Weighted clusters for the spin-1/2 Heisenberg model on the bond-decorated lonsdaleite lattice, J = (1, 1)

Spins 1/2 sit on the infinite lonsdaleite lattice with an extra site on every bond. Its 3D cell has twelve sites (A1 to A4, B1 to B6, C1, C2), and B3(0,1,0) is B3 shifted by (0,1,0) cells. Each cell's 16 bonds form two symmetry classes:
class 1, J₁ = 1: A1–B1, A1–B2, A1–B3(0,1,0), A2–B1, A2–B2(1,0,0), A2–B3, A3–B4, A3–B5(−1,0,0), A3–B6, A4–B4, A4–B5, A4–B6(0,−1,0) (making sheets)
class 2, J₂ = 1: A1–C1, A2–C2, A3–C1, A4–C2(0,0,1) (making three-site paths)
H = Σ J Sᵢ·Sⱼ counts each bond once, with ħ = 1. Bound the ground-state energy per site, e.

Bounds are rounded outwards (lower ones down, upper ones up), and a tiny safety margin can shift even round values. Unless stated otherwise, gaps and percentages come from the printed numbers.

Let c₁, c₂ be the means of ⟨S·S⟩ over each class. Then e = c₁ + (1/3)c₂. Adding angular momenta shows 3c₁ + c₂ ≥ −3/2 on a four-arm star (A1, B1, B2, C1, B3(0,1,0)). Multiplying by 1/3 gives e ≥ −0.5000.

Any state bounds e from above. These repeat a unit along the given cell vectors, perhaps with commuting or disjoint gates on top, so that interval arithmetic can evaluate them on the infinite lattice.
optimized unit | repeated by | e ≤
twelve unentangled spins | (1,0,0) (0,1,0) (0,0,1) | −0.3333
twelve spins with 16 commuting gates exp(−iθSᶻSᶻ), one a bond, in local axes | (1,0,0) (0,1,0) (0,0,1) | −0.4619
one 12-site cluster | (1,0,0) (0,1,0) (0,0,1) | −0.4351
one 16-site and one 8-site cluster joined by five 4-site gates | (1,2,0) (1,0,0) (0,0,1) | −0.4729

For Anderson's cluster bound, spread one cell's total couplings, 12 for c₁ and 4 for c₂, over the matching terms in a cluster, to make an operator W. Averaged over its symmetry copies, ⟨W⟩ = 12e in the ground state, so e ≥ λ/12 for its lowest eigenvalue λ. The weights can be tuned, and other terms added with weights that cancel over equivalent places, since neither changes that average. These are six of 47 clusters tried with tuned weights, each the best trade-off of bound and simplicity in its size range, except V, picked as a weaker contrast:
I, A1 with its four neighbours: A1, C1, B1, B2, B3(0,1,0)
II, B1 with its two neighbours and five further sites: B1, A2, A1, C1, B2, B3(0,1,0), B3, B2(1,0,0)
III, B1 with its two neighbours and eight further sites: B1, A1, A2, C1, C2, A3, A4(0,0,−1), B2, B3, B2(1,0,0), B3(0,1,0)
IV, B1 with its two neighbours and ten further sites: B1, A1, A2, C1, C2, A3, A4(0,0,−1), B4, B4(0,0,−1), B2, B3, B2(1,0,0), B3(0,1,0)
V, A1 with three of its four neighbours and nine further sites: A1, B1, B2, B3(0,1,0), A2, A2(−1,0,0), A2(0,1,0), C2, C2(−1,0,0), C2(0,1,0), A4(0,0,−1), A4(−1,0,−1), A4(0,1,−1)
VI, C1 with its two neighbours and twelve further sites: C1, A1, A3, B1, B2, B4, B6, B3(0,1,0), B5(−1,0,0), A2, A4, A2(−1,0,0), A2(0,1,0), A4(−1,0,0), A4(0,1,0)

The table has certified lower bounds on e, with the number of free weights in brackets. The gap is from a row's best bound to the best trial state's energy, relative to that energy's magnitude, 0.4729.
cluster | sites | bonds by class | equal weights | tuned weights | added pair terms | added four-site terms | gap | seconds
I | 5 | 3+1 | −0.5001 | none free | none free | none free | 5.8% | <0.1
II | 8 | 6+1 | −0.5328 | −0.4988 (3) | −0.4910 (8) | −0.4904 (37) | 3.7% | 0.2
III | 11 | 6+4 | −0.5453 | −0.4923 (2) | −0.4860 (5) | −0.4856 (20) | 2.7% | 0.8
IV | 13 | 8+4 | −0.5523 | −0.4918 (3) | −0.4822 (8) | not run | 2.0% | 1
V | 13 | 6+6 | −0.6113 | −0.5610 (2) | −0.5599 (4) | −0.5591 (34) | 18% | 3
VI | 15 | 12+2 | −0.6025 | −0.4923 (1) | none free | not run | 4.1% | 5
On IV, tuned weights close 76% of the gap from −0.5523 and added pair terms 12%. The 11 sites of III beat the 13 of V by 0.0735.

Number the sites of III from 1 to 11. Each row's terms share its weight evenly.
for | terms | equal weight | mean in a ground state of that W | tuned weight
c₁ | 1–2, 1–3 | 4 | −0.343 | 4.8
c₁ | 2–8, 2–11, 3–9, 3–10 | 8 | −0.433 | 7.2
c₂ | 2–4, 3–5 | 2 | −0.139 | 3.8
c₂ | 4–6, 5–7 | 2 | −0.714 | 0.2
Equal weights let c₂ be −0.714 on 4–6 but −0.139 on the equivalent 2–4. Tuning gives these two terms the weights 0.10 and 1.9, and both means become −0.377 in a mixture of the tuned W's lowest states. For total Sᶻ = 1/2, 3/2, 5/2, 7/2, 9/2, W's lowest levels are −5.9075, −5.9075, −5.8580, −5.7931, −1.4522, and no other sector goes below the least of them. With these rounded weights, interval Cholesky factorization proves W ≥ −5.9076, so e ≥ −0.4923.

That optimum still tells apart operators that the lattice makes equivalent. Added terms equalize the sets (a), (b) and (c) in turn.
set | added terms | mean just before its turn | weight
(a) | S·S on 1–4, 1–5 | 0.226 | −3.75
(a) | S·S on 4–8, 4–11, 5–9, 5–10 | 0.249 | 3.75
(b) | S·S on 1–8, 1–9, 1–10, 1–11 | 0.225 | −1.15
(b) | S·S on 8–11, 9–10 | 0.250 | 1.15
(c) | S·S on 1–6, 1–7 | −0.295 | −0.15
(c) | S·S on 6–8, 6–11, 7–9, 7–10 | −0.264 | 0.15
The four earlier weights are now 4.87, 7.13, 3.81, 0.19. With this rounding, W ≥ −5.8322, so e ≥ −0.4861, a gain of 0.0062. With unrounded weights, the three steps bring 61%, 35% and 4% of the gain. The table's −0.4860 comes from a separate certificate, with the weights tuned to seven decimals.

The best lower bound is the table's entry for IV with added pair terms, whose certificate isn't printed. So −0.4822 ≤ e ≤ −0.4729, which is 0.1396 to 0.1489 below the unentangled state's −0.3333. Quantum Monte Carlo on 1728 sites at temperature 1/40 gives an uncertified −0.4752 ± 0.0001, 75% of the way from the lower bound to the upper.
uncertified mean | optimum of cluster IV | best trial state | difference × coefficient in e
c₁ | −0.3618 | −0.3549 | 0.0069
c₂ | −0.3613 | −0.3543 | 0.0023
The last column adds up to 0.0092, which differs from cluster IV's gap of 0.0093 owing to rounding.

Retuning cluster IV, without added terms, at other values of J₂ gives these bounds, beside its uncertified means:
J₂ | e ≥ | c₁ | c₂
0.25 | −0.4185 | −0.40 | −0.20
0.5 | −0.4378 | −0.39 | −0.27
0.75 | −0.4626 | −0.38 | −0.33
1.25 | −0.5241 | −0.36 | −0.40
1.5 | −0.5585 | −0.35 | −0.42
2 | −0.6315 | −0.33 | −0.45
Used as a trial state at another J₂, the original ground state has energy e + ((1/3)c₂)(J₂ − 1), which can't be below that row's bound. Since e ≤ −0.4729, J₂ = 2 gives c₂ ≥ (−0.6315 + 0.4729)/(1/3) ≥ −0.476 and J₂ = 0.25 gives c₂ ≤ (−0.4185 + 0.4729)/(−0.25) ≤ −0.217.